Ising diamond chain, with J₁, J₂, J₃, J₄, J₅, J₆ and h

Each cell of an infinite diamond chain has spins a, b and c, each ±1. A prime marks a spin of the previous cell. The energy is the sum over cells of w = J₁bc + J₂(ab + ac′) + J₃(ac + ab′) + J₄aa′ + J₅(bc′ + cb′) + J₆aa′b′c′ − h(a + b + c). Bound the least energy per cell, E₀, over all sequences, for (J₁, J₂, J₃, J₄, J₅, J₆, h) = (1, −1, 2, −1, 1, −2, 3), (4, −6, 1, 4, 3, −4, 8) and (9, −1, 6, −7, −7, 3, 7).

A sequence is a walk v → v′ on 8 states, the last cell, and w(x) is the cost of appending x. For any function u, u(v′) − u(v) telescopes, so E₀ ≥ min [w + u(v′) − u(v)] over all steps. Any cycle's mean cost is an upper bound, and the best u reaches the minimum mean cycle.

For (1, −1, 2, −1, 1, −2, 3), no step is cheaper than appending +++ to +−−, so E₀ ≥ 1 − 1 − 2 − 2 − 9 = −13. Let fₖ(v) = min [w + fₖ₋₁(v′)], with f₀ = 0, be the least cost of k steps from v.

v | w(+++) | w(++−) | w(+−+) | w(+−−) | w(−++) | w(−+−) | w(−−+) | w(−−−) | f₁ | f₂ | f₃ | f₄
+++ | −7 | −9 | −3 | −1 | 1 | 7 | 1 | 11 | −9 | −16 | −23 | −32
++− | −3 | −5 | 5 | 7 | −7 | −1 | −3 | 7 | −7 | −14 | −23 | −32
+−+ | −9 | −7 | −5 | 1 | −1 | 9 | −1 | 13 | −9 | −18 | −25 | −32
+−− | −13 | −11 | −5 | 1 | −1 | 9 | 3 | 17 | −13 | −22 | −29 | −36
−++ | −1 | −3 | 3 | 5 | −5 | 1 | −5 | 5 | −5 | −16 | −25 | −32
−+− | −5 | −7 | 3 | 5 | −5 | 1 | −1 | 9 | −7 | −14 | −21 | −30
−−+ | −11 | −9 | −7 | −1 | 1 | 11 | 1 | 15 | −11 | −20 | −27 | −34
−−− | −7 | −5 | 1 | 7 | −7 | 3 | −3 | 11 | −7 | −16 | −23 | −32

Cutting the walk into free pieces of k steps gives E₀ ≥ min fₖ/k = −13, −11, −29/3, −9. Karp's algorithm finds the cycle (+++ ++− −++ −−+), which gives E₀ ≤ −8, leaving gaps of 25%, 15%, 8.3%, 5.0%. Gaps are relative to the full range of the energy per cell, from the minimum to the maximum mean cycle, 20. Take u = min [fₖ + 8k] over k = 0 to 4. Then no excess Δ = w + u(v′) − u(v) + 8 is negative:

v | u | Δ(+++) | Δ(++−) | Δ(+−+) | Δ(+−−) | Δ(−++) | Δ(−+−) | Δ(−−+) | Δ(−−−)
+++ | −1 | 1 | 0 | 4 | 2 | 9 | 16 | 6 | 20
++− | 0 | 4 | 3 | 11 | 9 | 0 | 7 | 1 | 15
+−+ | −2 | 0 | 3 | 3 | 5 | 8 | 19 | 5 | 23
+−− | −6 | 0 | 3 | 7 | 9 | 12 | 23 | 13 | 31
−++ | −1 | 7 | 6 | 10 | 8 | 3 | 10 | 0 | 14
−+− | 0 | 2 | 1 | 9 | 7 | 2 | 9 | 3 | 17
−−+ | −4 | 0 | 3 | 3 | 5 | 12 | 23 | 9 | 27
−−− | 0 | 0 | 3 | 7 | 9 | 0 | 11 | 1 | 19

Δ vanishes along −−+ → +++ → ++− → −++ → −−+, which repeats (+++ ++− −++ −−+), so E₀ = J₂ − J₃ + J₆ − h = −8. No other cycle ties. A cheapest fault, …(+++ ++− −++ −−+) +++ ++− −−+ (+++ ++− −++ −−+)…, pays 1 on ++− → −−+. Now vary J₄ alone. As E₀ is concave, certificates at the crossings and limits (not shown) prove the whole table.

a ground state | E₀ | range
(+++) | J₄ − 6 | J₄ ≤ −2
(+++ ++− −++ −−+) | −8 | −2 ≤ J₄ ≤ 0
(+++ ++− −−+) | (−24 − J₄)/3 | 0 ≤ J₄ ≤ 3/2
(++− −−+) | −7 − J₄ | J₄ ≥ 3/2

For (4, −6, 1, 4, 3, −4, 8), no step is cheaper than appending +++ to −−+, so E₀ ≥ 4 − 12 − 4 − 4 − 24 = −40.

v | w(+++) | w(++−) | w(+−+) | w(+−−) | w(−++) | w(−+−) | w(−−+) | w(−−−) | f₁ | f₂ | f₃ | f₄
+++ | −24 | −24 | −10 | 6 | 12 | 16 | 2 | 22 | −24 | −48 | −76 | −100
++− | −10 | −10 | 16 | 32 | −14 | −10 | −12 | 8 | −14 | −52 | −76 | −100
+−+ | −24 | −12 | −10 | 18 | 0 | 16 | −10 | 22 | −24 | −50 | −74 | −100
+−− | −26 | −14 | 0 | 28 | −10 | 6 | −8 | 24 | −26 | −50 | −74 | −102
−++ | −24 | −24 | −10 | 6 | 12 | 16 | 2 | 22 | −24 | −48 | −76 | −100
−+− | −26 | −26 | 0 | 16 | 2 | 6 | 4 | 24 | −26 | −50 | −78 | −102
−−+ | −40 | −28 | −26 | 2 | 16 | 32 | 6 | 38 | −40 | −64 | −88 | −116
−−− | −26 | −14 | 0 | 28 | −10 | 6 | −8 | 24 | −26 | −50 | −74 | −102

So E₀ ≥ min fₖ/k = −40, −32, −88/3, −29. Karp's algorithm finds the cycle (+++ ++− −−+), which gives E₀ ≤ −76/3, leaving gaps of 28%, 13%, 7.5%, 6.9%. Gaps are relative to the full range, 160/3. Take u = min [fₖ + (76/3)k] over k = 0 to 4. Then no excess Δ = w + u(v′) − u(v) + 76/3 is negative:

v | u | Δ(+++) | Δ(++−) | Δ(+−+) | Δ(+−−) | Δ(−++) | Δ(−+−) | Δ(−−+) | Δ(−−−)
+++ | 0 | 4/3 | 0 | 46/3 | 92/3 | 112/3 | 118/3 | 38/3 | 140/3
++− | −4/3 | 50/3 | 46/3 | 128/3 | 58 | 38/3 | 44/3 | 0 | 34
+−+ | 0 | 4/3 | 12 | 46/3 | 128/3 | 76/3 | 118/3 | 2/3 | 140/3
+−− | −2/3 | 0 | 32/3 | 26 | 160/3 | 16 | 30 | 10/3 | 148/3
−++ | 0 | 4/3 | 0 | 46/3 | 92/3 | 112/3 | 118/3 | 38/3 | 140/3
−+− | −2 | 4/3 | 0 | 82/3 | 128/3 | 88/3 | 94/3 | 50/3 | 152/3
−−+ | −44/3 | 0 | 32/3 | 14 | 124/3 | 56 | 70 | 94/3 | 232/3
−−− | −2/3 | 0 | 32/3 | 26 | 160/3 | 16 | 30 | 10/3 | 148/3

Δ vanishes along −−+ → +++ → ++− → −−+, which repeats (+++ ++− −−+), so E₀ = (6J₂ + 2J₅ + 3J₆ − J₁ − 2J₃ − J₄ − 3h)/3 = −76/3. No other cycle ties. A cheapest fault, …(+++ ++− −−+) +++ +++ ++− −−+ (+++ ++− −−+)…, pays 4/3 on +++ → +++. Now vary J₃ alone.

a ground state | E₀ | range
(+++) | 2J₃ − 26 | J₃ ≤ 1/2
(+++ ++− −−+) | (−74 − 2J₃)/3 | 1/2 ≤ J₃ ≤ 5
(++− −−+) | −18 − 2J₃ | J₃ ≥ 5

For (9, −1, 6, −7, −7, 3, 7), no step is cheaper than appending ++− to +−+, so E₀ ≥ −9 − 2 − 12 − 7 − 14 − 3 − 7 = −54.

v | w(+++) | w(++−) | w(+−+) | w(+−−) | w(−++) | w(−+−) | w(−−+) | w(−−−) | f₁ | f₂ | f₃ | f₄
+++ | −20 | −22 | −8 | 26 | −18 | 4 | −10 | 48 | −22 | −62 | −102 | −142
++− | −10 | −12 | −26 | 8 | 0 | 22 | −20 | 38 | −26 | −80 | −106 | −160
+−+ | −24 | −54 | −12 | −6 | 14 | 8 | 22 | 52 | −54 | −80 | −134 | −160
+−− | −2 | −32 | −18 | −12 | 20 | 14 | 0 | 30 | −32 | −72 | −112 | −152
−++ | −12 | −14 | 0 | 34 | −26 | −4 | −18 | 40 | −26 | −54 | −94 | −134
−+− | 10 | 8 | −6 | 28 | −20 | 2 | −40 | 18 | −40 | −74 | −100 | −154
−−+ | −4 | −34 | 8 | 14 | −6 | −12 | 2 | 32 | −34 | −60 | −114 | −140
−−− | 6 | −24 | −10 | −4 | 12 | 6 | −8 | 22 | −24 | −64 | −104 | −144

So E₀ ≥ min fₖ/k = −54, −40, −134/3, −40. Karp's algorithm finds the cycle (++− +−+), which gives E₀ ≤ −40, leaving gaps of 21%, 0, 7.0%, 0. Gaps are relative to the full range, 67. Take u = min [fₖ + 40k] over k = 0 to 4. Then no excess Δ = w + u(v′) − u(v) + 40 is negative:

v | u | Δ(+++) | Δ(++−) | Δ(+−+) | Δ(+−−) | Δ(−++) | Δ(−+−) | Δ(−−+) | Δ(−−−)
+++ | 0 | 20 | 18 | 18 | 66 | 22 | 44 | 30 | 88
++− | 0 | 30 | 28 | 0 | 48 | 40 | 62 | 20 | 78
+−+ | −14 | 30 | 0 | 28 | 48 | 68 | 62 | 76 | 106
+−− | 0 | 38 | 8 | 8 | 28 | 60 | 54 | 40 | 70
−++ | 0 | 28 | 26 | 26 | 74 | 14 | 36 | 22 | 80
−+− | 0 | 50 | 48 | 20 | 68 | 20 | 42 | 0 | 58
−−+ | 0 | 36 | 6 | 34 | 54 | 34 | 28 | 42 | 72
−−− | 0 | 46 | 16 | 16 | 36 | 52 | 46 | 32 | 62

Δ vanishes along +−+ → ++− → +−+, which repeats (++− +−+), so E₀ = J₄ + 2J₅ − J₁ − J₆ − h = −40. No other cycle ties. A cheapest fault, …(++− +−+) ++− −−+ ++− +−+ (++− +−+)…, pays 20 on ++− → −−+ and 6 on −−+ → ++−, or 26 in all. Now vary h ≥ 0 alone.

a ground state | E₀ | range
(++− +−+) | −33 − h | 0 ≤ h ≤ 17
(+++) | 1 − 3h | h ≥ 17